Which operators carry a lower bound: two C–O σ bonds of dimethoxymethane with its O4–C5 bond stretched to 2.00 Å

Dimethoxymethane (C₃H₈O₂, SMILES COCOC, with its heavy atoms numbered from the left), with its O4–C5 bond stretched from 1.42 to 2.00 Å. Bond lengths in Å: C3–O4 1.38. We keep 4 electrons in 4 localized RHF/6-31G orbitals, and freeze the other 38. Filled in the mean field: 1 = σ(C3–O4), 2 = σ(O4–C5). Empty: 3 = σ*(O4–C5), 4 = σ*(C3–O4).

Let a_p and b_p remove an up and a down electron from orbital p, and E_pq = a_p†a_q + b_p†b_q. Then H = Σ h_pq E_pq + ½ Σ (pq|rs) (E_pq E_rs − δ_qr E_ps) is defined by these rounded integrals, with h_pq = h_qp and (pq|rs) = (qp|rs) = (rs|pq). Any others are set to zero. That can drop small repulsion integrals. With that and the rounding, this H is only a model of the active space. Energies are in millihartree.
h11 = −2742, h22 = −2153, h33 = −1462, h44 = −1511, h12 = −232, h13 = 33, h14 = 315, h23 = −426, h24 = 54, h34 = 13
(11|11) = 805, (11|22) = 512, (11|33) = 395, (11|44) = 701, (22|22) = 613, (22|33) = 516, (22|44) = 459, (33|33) = 553, (33|44) = 360, (44|44) = 671
(12|12) = 36, (13|13) = 23, (14|14) = 183, (23|23) = 168, (24|24) = 19, (34|34) = 13
(11|12) = 42, (11|13) = −34, (11|14) = −86, (11|23) = 167, (11|24) = −27, (11|34) = 14, (22|12) = 37, (22|13) = 12, (22|14) = −125, (22|23) = 111, (22|24) = −13, (22|34) = 6, (33|12) = 8, (33|13) = 18, (33|14) = −89, (33|23) = −12, (33|34) = 9, (44|12) = 30, (44|13) = −30, (44|14) = −32, (44|23) = 145, (44|24) = −20, (44|34) = 13
(12|13) = 19, (12|14) = −13, (12|23) = 22, (12|24) = −21, (12|34) = −15, (13|14) = 6, (13|23) = −22, (13|24) = −12, (13|34) = −14, (14|23) = −70, (14|24) = 4, (14|34) = −15, (23|24) = −11, (23|34) = 8, (24|34) = 13

E₀ is the lowest energy of this finite-basis H for 4 electrons with total spin 0. ⟨H⟩ is linear in the moments γ_pq = ⟨E_pq⟩ and Γ(pq|rs) = ⟨E_pq E_rs⟩ − δ_qr γ_ps, the spin-free one- and two-electron reduced density matrices (RDMs). As H is real, we can take the state to be real, with γ_pq = γ_qp and Γ(pq|rs) = Γ(rs|pq) = Γ(qp|sr). Minimizing ⟨H⟩ over all values of the moments that meet a chosen set of necessary conditions is a semidefinite program, and gives a lower bound (the variational 2-RDM method, or bootstrap).

Our operators are the excitations E_pq, the triplet excitations M_pq = √6 b_p†a_q, the singlet pairs S_pq = b_q a_p + b_p a_q, the triplet pairs T_pq = √6 a_q a_p, the hole pairs S† and T†, and c_p = √2 a_p and c†. The square roots only clear fractions. Averaging a state over all directions of its spin leaves γ and Γ unchanged, so we always do so, for trial states too. Then γ and Γ determine the averages of our operators' products. Normal ordering gives
⟨M_pq†M_rs⟩ = 3δ_pr γ_qs − Γ(qp|rs) − 2Γ(qs|rp)
⟨S_pq†S_rs⟩ = Γ(pr|qs) + Γ(ps|qr)
⟨T_pq†T_rs⟩ = Γ(pr|qs) − Γ(ps|qr)
For holes, add 2δ_pq w_rs + 2δ_rs w_pq − δ_ps w_rq − δ_rq w_ps to each Γ(pq|rs), where w = δ − γ.

The N-representability conditions that we impose are:
- Sum rules, two for the number of electrons and one for the total spin: R = Σ γ_pp − 4, R_pq = Σ_r Γ(pq|rr) − 3γ_pq and V_pq = Σ_r Γ(pr|rq) are zero.
- Box bounds: 0 ≤ γ_pp ≤ 2, 0 ≤ Γ(pp|qq) ≤ 4, and any other γ is within ±1 and Γ within ±2.
- ⟨A†A⟩ ≥ 0 for each single operator A above.
- The square O†O has ⟨O†O⟩ ≥ 0 for every real combination O of the operators in a chosen basis, so that their moment matrix ⟨A†B⟩ is positive semidefinite. It has a block for each type of operator, and the constant 1 counts as type E. Complete blocks give the P (S, T), Q (S†, T†) and G (E, M) conditions.

This H is small enough to diagonalize, so we do that first. To make a trial state, we take the main kets of the exact lowest state, and optimize and round their amplitudes. This trial state, which we don't normalize, gives an upper bound. In its kets, pq creates the singlet pair a_p†b_q† + a_q†b_p†, and pp creates a_p†b_p†.
ψ = 100|11 22⟩ − 20|11 33⟩ − 8|22 44⟩ − 4|11 23⟩ − 4|12 33⟩ + 2|14 23⟩ + 2|33 44⟩ + |11 34⟩ − |12 34⟩ − |22 33⟩
Its energy is U ≈ −6453.732, and its correlation energy, counted from its first ket, is 58. The orbitals hold 1.98, 1.91, 0.09 and 0.02 electrons. By the gap we mean U minus the lower bound, and by a gain or loss a rise or fall of the lower bound. We also use E₀ to judge our progress and decide when to stop.

We start with all 73 operators in the basis. The bound is then −6455.599, and the gap is 1.867. Adding the T1 and T2 conditions as well, ⟨O†O + OO†⟩ ≥ 0 for every cubic O, would leave 0.601. The question is which of our operators the bound needs, if we let the gap grow to a limit of about 8.1. Choices are made before rounding, and ties or very near ties are broken arbitrarily. Gains, losses and computed bounds follow from the rounded gaps, so a very small gain or loss shows as zero. Moments, matrix entries, weights and other diagnostics are each rounded from unrounded values, so they can disagree in the last digits, or show as zero when small. Numbers are computed in floating point unless they are called proved. Proved bounds are rounded outwards, and the windows between them come from the printed numbers, as do percentages. By the minimizer we mean the optimal moments, taken near their analytic centre if they aren't unique.

Leaving aside the smallest blocks:
block | operators | gap without it | gap with no other block
E | 17 | 63.7 | 47.4
M | 16 | 3.79 | 80.5
S | 10 | 2.731 | 1046
S† | 10 | 3.63 | 886
T | 6 | 1.867 | 4874
T† | 6 | 1.867 | 4874

The dual solution is a certificate: it writes ⟨H⟩ as the bound plus nonnegative terms, such as weighted squares. A term's slack is its value in ψ, so the slacks add up to the gap and show where the bound, or ψ, falls short. In a tight certificate, an operator's square can therefore have a large weight only if the operator nearly annihilates ψ. A certificate's split into squares isn't unique, so squares that we quote in different places can come from different splits.

These are some of the certificate's main squares:
weight | operator | slack
570 | E14 − 0.13 E23 + 0.1 E33 + 0.09 E41 + … | 0.28
329 | E33 + 0.99 E22 − 0.34 E23 − 1.96 + … | 0.33
161 | E23 + 0.21 E12 + 0.21 E32 − 0.23 + … | 0.31
130 | M14 + 0.43 M22 + 0.43 M33 + 0.12 M11 + … | 0.19
27 | S33 + 0.36 S44 − 0.34 S23 − 0.24 S34 + … | 0.04
25 | M23 + 0.59 M33 − 0.39 M11 − 0.18 M32 + … | 0.10
To see why E14 and E41 go together, note that E14|22 44⟩ = E41|11 22⟩. These kets have amplitudes −8 and 100 in ψ, so they cancel in E14 + 0.08 E41. Its square averages to 0.0049 in ψ, against 0.018 for E14 alone.
The sum E22 + E33 counts the electrons in σ(O4–C5) and σ*(O4–C5) together, and that number fluctuates much less than its parts: its variance is 0.0036 in ψ, against 0.16 for E33 alone.
Note that E23|11 33⟩ = E32|11 22⟩. These kets have amplitudes −20 and 100 in ψ, so they cancel in E23 + 0.2 E32. Its square averages to 0.014 in ψ, against 0.091 for E23 alone.

Losses from leaving out sum rules instead: the R_pp → 0.000; the other R_pq → 0.000; the spin rules → 0.035; all but R → 0.443.

We first remove the whole of blocks T, c and c†, which leaves a gap of 1.867. We then try removing each operator in turn, and drop E44, M12, M24, M42, M43, M44, S24, S13†, T12†, T13† and T34†, which add little. That leaves a gap of 1.894. From here we remove one operator at a time. Removing an operator is like adding an infinite ε to its diagonal entry in the moment matrix. As ε grows, the bound falls at the rate Z, the operator's diagonal entry in the certificate's Gram matrix. But Z shrinks as other operators take over, at first over the range r = −Z/(dZ/dε). So Zr is a rough guide to the loss. It is usually too low, and far too low if the others can't take over fully. One extra solve gives Z and r for every operator, from the interior-point solver's Hessian on the central path at a barrier weight of gap/200. The first time, we try every removal by solving again. After that we try the four with the least Zr, five at random, and those that lost least when last tried. We take the one that loses least, and the tables show it with a random sample of the others that we tried.

Next we remove S14, which leaves a gap of 1.908.

With 47 operators left, the gap is 1.908. We try 10 removals, and show 8.
operator | Z | r | Zr | loss
E34 | 25 | 0.017 | 0.43 | 0.866
M13 | 2.1 | 0.016 | 0.034 | 0.050
S13 | 0.56 | 0.040 | 0.022 | 0.019
S23 | 9.1 | 0.0044 | 0.040 | 0.206
S34 | 6.3 | 0.0035 | 0.022 | 0.087
S14† | 15 | 0.0087 | 0.13 | 0.189
S22† | 19 | 0.010 | 0.19 | 2.03
T14† | 70 | 0.0036 | 0.25 | 0.476
We remove S13, which takes a singlet pair from σ(C3–O4) and σ*(O4–C5).

With 46 operators left, the gap is 1.927. We try 8 removals.
operator | Z | r | Zr | loss
E21 | 27 | 0.071 | 1.9 | 1.65
E23 | 197 | 0.052 | 10 | 16.75
M13 | 2.1 | 0.017 | 0.036 | 0.051
M34 | 0.72 | 0.030 | 0.022 | 0.034
M41 | 0.89 | 1.6 | 1.4 | 1.25
S12 | 0.14 | 0.24 | 0.034 | 0.043
S34 | 6.4 | 0.0040 | 0.026 | 0.080
S44† | 0.24 | 0.80 | 0.19 | 0.735
We remove M34, which moves an electron from σ*(C3–O4) to σ*(O4–C5) and flips its spin.
The new minimizer has Γ(14|14) = −0.166 (−0.159 in ψ; coefficient 183 in ⟨H⟩, counting every term with this moment) and Γ(13|44) = 0.0024 (0.0000 in ψ; coefficient −60 in ⟨H⟩). For A = M14, B = M34, C = M41 and D = M32,
⟨A†A⟩ = 3γ44 − 2Γ(11|44) − Γ(14|41) = 0.04397
⟨A†B⟩ = −2Γ(13|44) − Γ(14|43) = −0.0067, ⟨B†B⟩ = 3γ44 − 2Γ(33|44) − Γ(34|43) = 0.035
⟨A†C⟩ = −3Γ(14|14) = 0.4985, ⟨B†C⟩ = −3Γ(14|34) = −0.003, ⟨C†C⟩ = 3γ11 − 2Γ(11|44) − Γ(14|41) = 5.929
⟨A†D⟩ = −2Γ(13|24) − Γ(14|23) = −0.098, ⟨B†D⟩ = 3γ24 − Γ(23|34) − 2Γ(24|33) = 0.045, ⟨C†D⟩ = −2Γ(12|34) − Γ(14|32) = −0.03, ⟨D†D⟩ = 3γ22 − 2Γ(22|33) − Γ(23|32) = 5.70
So O = A + 0.16B − 0.08C + 0.016D has ⟨O†O⟩ = −0.00039, against 0.0015 in ψ.

Next we remove these, with the gap after each: M13 → 1.987; S12 → 2.030.

With 43 operators left, the gap is 2.030. We try 11 removals, and show 7.
operator | Z | r | Zr | loss
M11 | 4.7 | 0.012 | 0.056 | 0.141
M21 | 1.4 | 0.10 | 0.14 | 0.257
M31 | 0.069 | 2.9 | 0.20 | 0.305
M33 | 33 | 0.011 | 0.36 | 0.279
S33 | 7.1 | 0.019 | 0.13 | 0.831
S24† | 1.2 | 0.048 | 0.058 | 0.089
T23† | 27 | 0.0078 | 0.21 | 0.569
We remove S24†, which puts a singlet pair into σ(O4–C5) and σ*(C3–O4).
The new minimizer has Γ(22|23) = −0.087 (−0.076 in ψ; coefficient 222 in ⟨H⟩) and Γ(13|42) = 0.0044 (0.0009 in ψ; coefficient −24 in ⟨H⟩). For A = S23†, B = S14†, C = S22† and D = S24†,
⟨A†A⟩ = 2 − γ22 − γ33 + Γ(22|33) + Γ(23|32) = 0.0137
⟨A†B⟩ = Γ(12|43) + Γ(13|42) = 0.0068, ⟨B†B⟩ = 2 − γ11 − γ44 + Γ(11|44) + Γ(14|41) = 0.0087
⟨A†C⟩ = −2γ23 + 2Γ(22|23) = −0.0379, ⟨B†C⟩ = 2Γ(12|42) = −0.0016, ⟨C†C⟩ = 4 − 4γ22 + 2Γ(22|22) = 0.164
⟨A†D⟩ = −γ34 + Γ(22|34) + Γ(23|42) = 0.0017, ⟨B†D⟩ = −γ12 + Γ(12|44) + Γ(14|42) = −0.0151, ⟨C†D⟩ = −2γ24 + 2Γ(22|24) = 0.008, ⟨D†D⟩ = 2 − γ22 − γ44 + Γ(22|44) + Γ(24|42) = 0.082
So O = A − 0.9B + 0.2C − 0.2D has ⟨O†O⟩ = −0.0030, against 0.0089 in ψ.

Next we remove these, with the gap after each: M11 → 2.238; S34† → 2.322.

With 40 operators left, the gap is 2.322. We try 8 removals.
operator | Z | r | Zr | loss
E42 | 0.092 | 1.5 | 0.14 | 0.241
M22 | 55 | 0.023 | 1.3 | 0.81
S23 | 3.2 | 0.0092 | 0.029 | 0.088
S34 | 6.4 | 0.020 | 0.13 | 0.412
S14† | 7.7 | 0.010 | 0.077 | 0.108
S22† | 15 | 0.011 | 0.17 | 1.98
S23† | 11 | 0.0065 | 0.072 | 0.70
T14† | 70 | 0.0091 | 0.64 | 0.68
We remove S23, which takes a singlet pair from σ(O4–C5) and σ*(O4–C5).
The new minimizer has Γ(24|34) = −0.0084 (0.000 in ψ; coefficient 26 in ⟨H⟩), Γ(11|11) = 1.97, Γ(12|13) = 0.000, Γ(14|14) = −0.168, Γ(22|33) = 0.013, Γ(23|32) = 0.003 and Γ(44|44) = 0.0147. For O = S44 + 0.6 S23 + 0.1 S11,
⟨O†O⟩ = 2Γ(44|44) + 0.36[Γ(22|33) + Γ(23|32)] + 0.02Γ(11|11) + 2.4Γ(24|34) + 0.4Γ(14|14) + 0.24Γ(12|13) = 0.0294 + 0.0058 + 0.0394 − 0.0202 − 0.0672 + 0.0000 = −0.0128, against 0.0065 in ψ.

With 39 operators left, the gap is 2.410. We try 12 removals, and show 8.
operator | Z | r | Zr | loss
E11 | 3.5 | 0.077 | 0.27 | 25.37
E23 | 203 | 0.11 | 22 | 56.8
E42 | 0.093 | 1.5 | 0.14 | 0.233
E43 | 14 | 0.14 | 2.0 | 5.72
M21 | 1.5 | 0.17 | 0.26 | 0.497
M33 | 25 | 0.011 | 0.28 | 0.252
S14† | 6.3 | 0.011 | 0.069 | 0.086
T24† | 4.3 | 0.13 | 0.56 | 0.68
We remove S14†, which puts a singlet pair into σ(C3–O4) and σ*(C3–O4). That makes E11 matter more: its loss rises from 25.37 to 242.1.
The new minimizer has Γ(12|43) = 0.005 (−0.001 in ψ; coefficient −30 in ⟨H⟩) and Γ(13|42) = 0.007 (0.001 in ψ; coefficient −24 in ⟨H⟩). For A = S23†, B = S14† and C = S33†,
⟨A†A⟩ = 2 − γ22 − γ33 + Γ(22|33) + Γ(23|32) = 0.0134
⟨A†B⟩ = Γ(12|43) + Γ(13|42) = 0.0116, ⟨B†B⟩ = 2 − γ11 − γ44 + Γ(11|44) + Γ(14|41) = 0.009
⟨A†C⟩ = −2γ23 + 2Γ(23|33) = 0.180, ⟨B†C⟩ = 2Γ(13|43) = 0.00, ⟨C†C⟩ = 4 − 4γ33 + 2Γ(33|33) = 3.80
So O = A − 0.8B − 0.05C has ⟨O†O⟩ = −0.0079, against 0.010 in ψ.

With 38 operators left, the gap is 2.496. We try 11 removals, and show 6.
operator | Z | r | Zr | loss
1 | 982 | 0.0019 | 1.9 | 8.25
M22 | 51 | 0.021 | 1.1 | 0.98
M31 | 0.055 | 3.0 | 0.17 | 0.235
M33 | 25 | 0.010 | 0.25 | 0.276
S33 | 5.8 | 0.025 | 0.15 | 0.83
S22† | 20 | 0.0082 | 0.16 | 2.02
We remove M31, which moves an electron from σ(C3–O4) to σ*(O4–C5) and flips its spin.
The new minimizer has Γ(23|33) = 0.021 (0.015 in ψ; coefficient −24 in ⟨H⟩) and Γ(23|23) = −0.390 (−0.382 in ψ; coefficient 168 in ⟨H⟩). For A = M23, B = M33, C = M32 and D = M31,
⟨A†A⟩ = 3γ33 − 2Γ(22|33) − Γ(23|32) = 0.2478
⟨A†B⟩ = −3Γ(23|33) = −0.0638, ⟨B†B⟩ = 3γ33 − 3Γ(33|33) = 0.027
⟨A†C⟩ = −3Γ(23|23) = 1.1693, ⟨B†C⟩ = 3γ23 − 3Γ(23|33) = −0.263, ⟨C†C⟩ = 3γ22 − 2Γ(22|33) − Γ(23|32) = 5.692
⟨A†D⟩ = −3Γ(13|23) = −0.234, ⟨B†D⟩ = 3γ13 − 3Γ(13|33) = 0.07, ⟨C†D⟩ = 3γ12 − 2Γ(12|33) − Γ(13|32) = 0.00, ⟨D†D⟩ = 3γ11 − 2Γ(11|33) − Γ(13|31) = 5.68
So O = A + 0.4B − 0.2C + 0.04D has ⟨O†O⟩ = −0.0043, against 0.0041 in ψ.

Next we remove these, with the gap after each: S11 → 2.973; E42 → 3.29.

With 35 operators left, the gap is 3.29. We try 13 removals, and show 6.
operator | Z | r | Zr | loss
E32 | 13 | 1.9 | 25 | 53.6
M21 | 1.9 | 0.17 | 0.32 | 0.59
M23 | 23 | 0.024 | 0.55 | 2.59
M33 | 11 | 0.016 | 0.18 | 0.27
S33 | 16 | 0.031 | 0.50 | 1.44
S34 | 6.2 | 0.058 | 0.36 | 1.19
We remove M33, which flips the spin in σ*(O4–C5).
The new minimizer has Γ(23|32) = 0.0040 (0.0019 in ψ; coefficient 168 in ⟨H⟩) and Γ(33|33) = 0.0862 (0.0827 in ψ). For A = M22, B = M33 and C = M21,
⟨A†A⟩ = 3γ22 − 3Γ(22|22) = 0.0208
⟨A†B⟩ = −Γ(22|33) − 2Γ(23|32) = −0.0232, ⟨B†B⟩ = 3γ33 − 3Γ(33|33) = 0.027
⟨A†C⟩ = 3γ12 − 3Γ(12|22) = 0.039, ⟨B†C⟩ = −Γ(12|33) − 2Γ(13|32) = 0.006, ⟨C†C⟩ = 3γ11 − 2Γ(11|22) − Γ(12|21) = 0.24
So O = A + 0.8B − 0.2C has ⟨O†O⟩ = −0.0070, against 0.0039 in ψ.

Next we remove M21, which leaves a gap of 3.93.

With 33 operators left, the gap is 3.93. We try 10 removals, and show 7.
operator | Z | r | Zr | loss
E11 | 6.4 | 0.18 | 1.2 | 302
E21 | 28 | 0.12 | 3.4 | 5.75
M22 | 12 | 0.037 | 0.44 | 0.50
S44 | 3.3 | 0.078 | 0.26 | 0.86
S12† | 20 | 0.025 | 0.50 | 0.75
S23† | 21 | 0.029 | 0.61 | 1.18
T23† | 46 | 0.010 | 0.46 | 1.30
We remove M22, which flips the spin in σ(O4–C5). That makes S22† matter more: its loss rises from 4.18 to 7.67.
The new minimizer has Γ(22|23) = −0.086 (−0.076 in ψ; coefficient 222 in ⟨H⟩) and γ22 = 1.906 (1.914 in ψ). For A = M22, B = M23 and C = M32,
⟨A†A⟩ = 3γ22 − 3Γ(22|22) = 0.010
⟨A†B⟩ = 3γ23 − 3Γ(22|23) = 0.075, ⟨B†B⟩ = 3γ33 − 2Γ(22|33) − Γ(23|32) = 0.253
⟨A†C⟩ = −3Γ(22|23) = 0.26, ⟨B†C⟩ = −3Γ(23|23) = 1.18, ⟨C†C⟩ = 3γ22 − 2Γ(22|33) − Γ(23|32) = 5.68
So O = A − 0.8B + 0.1C has ⟨O†O⟩ = −0.028, against 0.026 in ψ.

With 32 operators left, the gap is 4.43. We try 13 removals, and show 6.
operator | Z | r | Zr | loss
1 | 933 | 0.0063 | 5.9 | 88.1
E31 | 0.60 | 2.2 | 1.3 | 2.99
E32 | 13 | 2.2 | 29 | 55.0
M32 | 0.34 | 0.64 | 0.22 | 2.95
S44 | 2.4 | 0.066 | 0.16 | 0.64
S23† | 40 | 0.047 | 1.9 | 4.70
We remove S44, which takes a singlet pair from σ*(C3–O4).
The new minimizer has Γ(34|34) = −0.025 (0.002 in ψ; coefficient 13 in ⟨H⟩), Γ(24|24) = −0.08 (0.00 in ψ; coefficient 19 in ⟨H⟩), Γ(22|22) = 1.90, Γ(23|23) = −0.39, Γ(33|33) = 0.083 and Γ(44|44) = 0.014. For O = S33 + 0.9 S44 + 0.2 S22,
⟨O†O⟩ = 2Γ(33|33) + 1.62Γ(44|44) + 0.08Γ(22|22) + 3.6Γ(34|34) + 0.8Γ(23|23) + 0.72Γ(24|24) = 0.166 + 0.023 + 0.152 − 0.090 − 0.312 − 0.058 = −0.119, against 0.039 in ψ.

Next we remove T23†, which leaves a gap of 5.42.

With 30 operators left, the gap is 5.42. We try 8 removals, and show 6.
operator | Z | r | Zr | loss
E33 | 257 | 0.077 | 20 | 87.6
E34 | 43 | 0.047 | 2.0 | 23.29
M23 | 6.7 | 0.024 | 0.16 | 2.54
M32 | 0.40 | 0.64 | 0.26 | 2.62
S34 | 3.1 | 0.043 | 0.13 | 0.28
T24† | 4.8 | 0.18 | 0.86 | 1.16
We remove S34, which takes a singlet pair from σ*(O4–C5) and σ*(C3–O4).
The new minimizer has Γ(23|24) = 0.09 (0.02 in ψ; coefficient −22 in ⟨H⟩), Γ(33|34) = 0.008 (−0.001 in ψ; coefficient 18 in ⟨H⟩), Γ(22|22) = 1.90, Γ(23|23) = −0.389, Γ(33|33) = 0.080, Γ(33|44) = 0.03 and Γ(34|43) = 0.00. For O = S33 − 0.8 S34 + 0.2 S22,
⟨O†O⟩ = 2Γ(33|33) + 0.64[Γ(33|44) + Γ(34|43)] + 0.08Γ(22|22) − 3.2Γ(33|34) + 0.8Γ(23|23) − 0.64Γ(23|24) = 0.160 + 0.019 + 0.152 − 0.026 − 0.311 − 0.058 = −0.064, against 0.0055 in ψ.

With 29 operators left, the gap is 5.70. We try 10 removals, and show 6.
operator | Z | r | Zr | loss
E21 | 26 | 0.11 | 2.9 | 5.22
M23 | 6.5 | 0.015 | 0.10 | 2.27
S22 | 0.66 | 0.36 | 0.24 | 0.04
S12† | 17 | 0.019 | 0.32 | 1.19
S44† | 0.46 | 3.8 | 1.7 | 38.1
T24† | 6.3 | 0.23 | 1.4 | 1.66
We remove S22, which takes a singlet pair from σ(O4–C5).
The new minimizer has Γ(33|33) = 0.0758 (0.083 in ψ), Γ(23|23) = −0.388 (−0.382 in ψ; coefficient 168 in ⟨H⟩) and Γ(22|22) = 1.90. For O = S33 + 0.2 S22,
⟨O†O⟩ = 2Γ(33|33) + 0.08Γ(22|22) + 0.8Γ(23|23) = 0.1516 + 0.1520 − 0.3104 = −0.0068, against 0.013 in ψ.

Next we remove these, with the gap after each: S33 → 5.74; S12† → 6.91.

With 26 operators left, the gap is 6.91. We try 10 removals, and show 8.
operator | Z | r | Zr | loss
E21 | 32 | 0.090 | 2.9 | 5.35
E34 | 30 | 0.054 | 1.6 | 22.61
E41 | 6.3 | 2.1 | 13 | 34.4
M32 | 1.0 | 0.80 | 0.80 | 2.59
S11† | 15 | 0.022 | 0.33 | 4.38
S22† | 57 | 0.083 | 4.7 | 42.7
T14† | 75 | 0.020 | 1.5 | 0.82
T24† | 3.5 | 0.17 | 0.60 | 0.82
We remove T14†, which puts a triplet pair into σ(C3–O4) and σ*(C3–O4).
The new minimizer has γ44 = 0.025 (0.016 in ψ). For A = T14† and B = T24†,
⟨A†A⟩ = 6 − 3γ11 − 3γ44 + Γ(11|44) − Γ(14|41) = 0
⟨A†B⟩ = −3γ12 + Γ(12|44) − Γ(14|42) = −0.062, ⟨B†B⟩ = 6 − 3γ22 − 3γ44 + Γ(22|44) − Γ(24|42) = 0.25
So O = A + 0.2B has ⟨O†O⟩ = −0.015, against 0.0014 in ψ.

Next we remove T24†, which leaves a gap of 7.73.

Every removal that we try now would take the gap past our limit, so we stop. A check of all the removals shows that the cheapest, of M32, would raise it to 10.70. We end with these 24 operators, for which the bound is −6461.46 and the gap is 7.73:
Block E: all but E42 and E44
Block M: M14, M23, M32, M41
Block S†: S11†, S22†, S23†, S33†, S44†

Losses don't add. Two operators that can stand in for each other lose more together than the sum, and two that need each other lose less. We try a random 40 of the 209 pairs that share an orbital or a block. These are the three that lose most relative to the sum, the two that lose least, and three more at random:
A | B | without A | without B | without both
E11 | M14 | 306 | 7.65 | 321
E12 | E22 | 108.4 | 282.2 | 476
E14 | E41 | 162.0 | 34.3 | 864
E14 | S11† | 162.0 | 3.69 | 175.1
E21 | E34 | 4.97 | 21.79 | 97.5
E21 | M14 | 4.97 | 7.65 | 10.79
E43 | S23† | 19.35 | 4.35 | 72.0
M14 | M23 | 7.65 | 3.80 | 8.82

For comparison, a greedy search upwards from an empty basis picks these, with the gap after each: S13, S23 and S33 → 4248; S22 → 3681; S12 and S24 → 2881; S14 → 2525; S44 → 2103; S11 → 1478; S34 → 1046; T12, T13, T14 and T24 → 613; T23 → 384; T34 → 180.8; S11† and S22† → 130.4; S13† → 106.5; S12† → 86.3; E14, E23, E32 and E41 → 32.4.

The sum-of-squares certificate for the conditions that we chose, rounded to rational numbers and verified in exact arithmetic, proves E₀ ≥ −6461.47. These are some of its main squares:
weight | operator | slack
473 | E14 − 0.19 E22 − 0.18 E23 + 0.57 + … | 1.0
284 | E33 + 0.91 E22 − 0.46 E23 − 1.66 + … | 0.8
136 | E23 + 0.21 E32 − 0.16 E21 + 0.16 E34 + … | 0.6
111 | M14 − 0.21 M23 − 0.1 M41 + 0.05 M32 | 0.4
60 | S22† + 0.69 S23† + 0.42 S11† + 0.18 S33† + … | 0.7
12 | M23 − 0.21 M32 + … | 0.1
Since E14 takes an electron from the nearly empty σ*(C3–O4), it nearly annihilates ψ, and its square averages to only 0.018 there.

With the trial state, we have proved −6461.47 ≤ E₀ ≤ −6453.73, a window of 7.74, or 13% of ψ's correlation energy. Our earlier diagonalization gave E₀ ≈ −6454.33, so the lower bound is off by 7.14 and the upper by 0.60.